Electrons at fillings 2/9, 4/11 and 4/5 of the lowest Landau level, with Yukawa repulsion

Spin-polarized electrons on the infinite plane are confined to the lowest Landau level, with ν particles per flux quantum. Lengths are in magnetic lengths ℓ, and energies in e²/ℓ. The pair potential is v(r) = exp(−0.2r)/r, with transform v̂(k) = 2π/√(k² + 0.04). We bound ε, the least interaction energy per particle less the uniform mean field, in this projected model.

Bounds are rounded outwards: lower ones and their terms down, and upper ones (the trial states' energies) up. Gaps and percentages come from the printed numbers.

The guiding centres Rⱼ have a structure factor s = ⟨|Σⱼ exp(ik·Rⱼ)|²⟩/N ≥ 0, averaged over angles and without the mean density's peak. Write x = k² and [f] = ∫s f exp(−x/2) dx. A particle has on average aₘ = 2ν − 2(−1)ᵐ + [Lₘ] ≥ 0 partners of relative angular momentum m, with Laguerre's Lₘ(x). The statistics make aₘ = 0 for even m. Pairs of holes can't be negative in number either, so aₘ ≥ 8 − 4/ν for odd m. With U = v̂/(4π), ε = ε₀ + [U]/2, where ε₀ = −½∫U exp(−x/2) dx = −0.537973, rounded down. Since s ≥ 0, any W ≤ U has [W] ≤ [U]. A certificate is a W whose moment the constraints bound from below. Interval arithmetic proves each inequality for all x > 0.

Those are the pair constraints. For three-fermion operators O, ⟨O†O + OO†⟩ ≥ 0 gives matrix conditions on the same unknowns. T2 is for a pair with odd m and a hole with angular momentum j about it, up to some m + j. Its diagonal is aₘ/4 + [ψ] ≥ 1, where ψ = 2(i!/(i + l)!) xˡ Lᵢ⁽ˡ⁾(x)² exp(−x/2), i = min(m, j) and l = |m − j|. T1 is for three particles, up to some total angular momentum, and starts with 3a₁ + a₃ ≥ 16 − 16/(3ν).

ν = 2/9.
W = 0.478L₀ + 0.098L₁ + 0.028L₂ + 0.008L₃ = 0.612 − 0.178x + 0.052x²/2 − 0.008x³/6 ≤ U

x | 0.5 | 1 | 1.9 | 4 | 7.7 | 10 | 15
U | 0.6804 | 0.4903 | 0.3590 | 0.2488 | 0.1797 | 0.1578 | 0.1289
W | 0.5293 | 0.4587 | 0.3585 | 0.2307 | 0.1742 | 0.0987 | −0.7080

So [W] = 0.8 − 1.224ν + 0.098a₁ + 0.008a₃, and ε ≥ −0.53798 + 0.26400 = −0.27398.

ν = 4/11. Use T2 for m = 1 and j = 2, with ψ = x(2 − x)² exp(−x/2). The optimum with pair constraints alone violates it, with a₁/4 + [ψ] = 0.971.
W = 0.441L₀ + 0.07825L₁ + 0.015L₂ + 0.002L₃ + 0.009ψ = 0.53625 − 0.11425x + 0.021x²/2 − 0.002x³/6 + 0.009ψ ≤ U

x | 0.5 | 1 | 2.6 | 4 | 6.9 | 10.5 | 15
U | 0.6804 | 0.4903 | 0.3077 | 0.2488 | 0.1898 | 0.1540 | 0.1289
W | 0.4896 | 0.4376 | 0.3066 | 0.2454 | 0.1857 | 0.1442 | 0.0726

So [W] ≥ 0.37316 + 0.07a₁ + 0.009(a₁/4 + [ψ] − 1) + 0.002(3a₁ + a₃ − 4/3), and ε ≥ −0.53798 + 0.18658 = −0.35140.

ν = 4/5.
W = 0.484L₀ + 0.103L₁ + 0.03L₂ + 0.009L₃ = 0.626 − 0.19x + 0.057x²/2 − 0.009x³/6 ≤ U

x | 0.5 | 1 | 1.8 | 4 | 7.6 | 10 | 15
U | 0.6804 | 0.4903 | 0.3686 | 0.2488 | 0.1809 | 0.1578 | 0.1289
W | 0.5379 | 0.4630 | 0.3676 | 0.2260 | 0.1697 | 0.0760 | −0.8740

So [W] = 0.1384 + 0.103(a₁ − 3) + 0.009(a₃ − 3), and ε ≥ −0.537973 + 0.069200 = −0.468773.

Upper bounds come from Hartree–Fock states. Uniform occupation gives νε₀, and each density wave adds its direct energy less its exchange. Laughlin's 1/p state has aₘ = 0 for m < p, so its energy is at most the largest that the constraints then allow. One crystal that converged poorly is left out.

State | ν = 2/9 | ν = 4/11 | ν = 4/5
uniform occupation | −0.1195 | −0.1956 | −0.43037
stripes | −0.2224 (period 4.8) | −0.2950 (period 4.2) | −0.45566 (period 4.9)
triangular Wigner crystal | −0.2524 | −0.3154 | −0.46322 (of holes)
triangular crystal of 2-particle bubbles | −0.1869 | −0.2872 | –
Laughlin fluid | 0.0763 (1/3 with quasiholes) | – | –
domains of Laughlin's 1/3 and 2/3 | – | −0.1664 | –

Optimized lower bounds follow, first from the pair constraints up to a given m, and last with one group of them left out.

Constraints | ν = 2/9 | ν = 4/11 | ν = 4/5 | Time
s ≥ 0 alone | −0.5380 | −0.5380 | −0.53798 | –
m ≤ 1 | −0.2974 | −0.3597 | −0.47523 | 0.03 s
m ≤ 3 | −0.2732 | −0.3528 | −0.46833 | 0.03 s
m ≤ 5 | −0.2686 | −0.3518 | −0.46674 | 0.04 s
m ≤ 7 | −0.2683 | −0.3518 | −0.46648 | 0.05 s
m ≤ 11 | −0.2681 | −0.3510 | −0.46647 | 0.06 s
m ≤ 15 | −0.2680 | −0.3508 | −0.46643 | 0.1 s
m ≤ 19 | −0.2678 | −0.3508 | −0.46640 | 0.1 s
pairs and T1 to 15 | −0.2678 | −0.3500 | −0.46640 | 0.2 s
pairs and T2 to 4 | −0.2678 | −0.3506 | −0.46640 | 0.1 s
pairs and T2 to 10 | −0.2673 | −0.3450 | −0.46631 | 0.5 s
pairs and T1 to 15 and T2 to 16 | −0.2654 | −0.3440 | −0.46606 | 0.9 s
m ≤ 19 without the statistics' zeros | −0.2680 | −0.3525 | −0.46643 | –
m ≤ 19 without aₘ ≥ 0 | −0.3383 | −0.3746 | −0.46640 | –
m ≤ 19 without hole pairs | – | – | −0.48661 | –

With gaps relative to the best trial state's gain over uniform occupation:
At ν = 2/9, −0.2654 ≤ ε ≤ −0.2524 (9.8%); T1 and T2 close 16% of the gap that pairs leave.
At ν = 4/11, −0.3440 ≤ ε ≤ −0.3154 (24%); T1 and T2 close 19% of the gap that pairs leave.
At ν = 4/5, −0.46606 ≤ ε ≤ −0.46322 (8.6%); T1 and T2 close 11% of the gap that pairs leave.

The first amplitudes at the relaxations' optima are uncertified, and 0 means under 0.0005.

m | 1 | 3 | 5 | 7
pseudopotential Vₘ | 0.287 | 0.137 | 0.0889 | 0.0644
ν = 2/9: aₘ with pair constraints | 0 | 0 | 0 | 3.39
with T1 and T2 | 0 | 0 | 1.16 | 0.87
in the best trial state | 0.03 | 0.31 | 1.03 | 1.64
ν = 4/11: aₘ with pair constraints | 0 | 1.10 | 4.73 | 0.67
with T1 and T2 | 0 | 2.15 | 2.17 | 1.10
in the best trial state | 0.41 | 1.70 | 2.13 | 1.38
ν = 4/5: aₘ with pair constraints | 3.00 | 3.00 | 3.00 | 3.21
with T1 and T2 | 3.00 | 3.00 | 3.08 | 3.28
in the best trial state | 3.00 | 3.04 | 3.18 | 3.35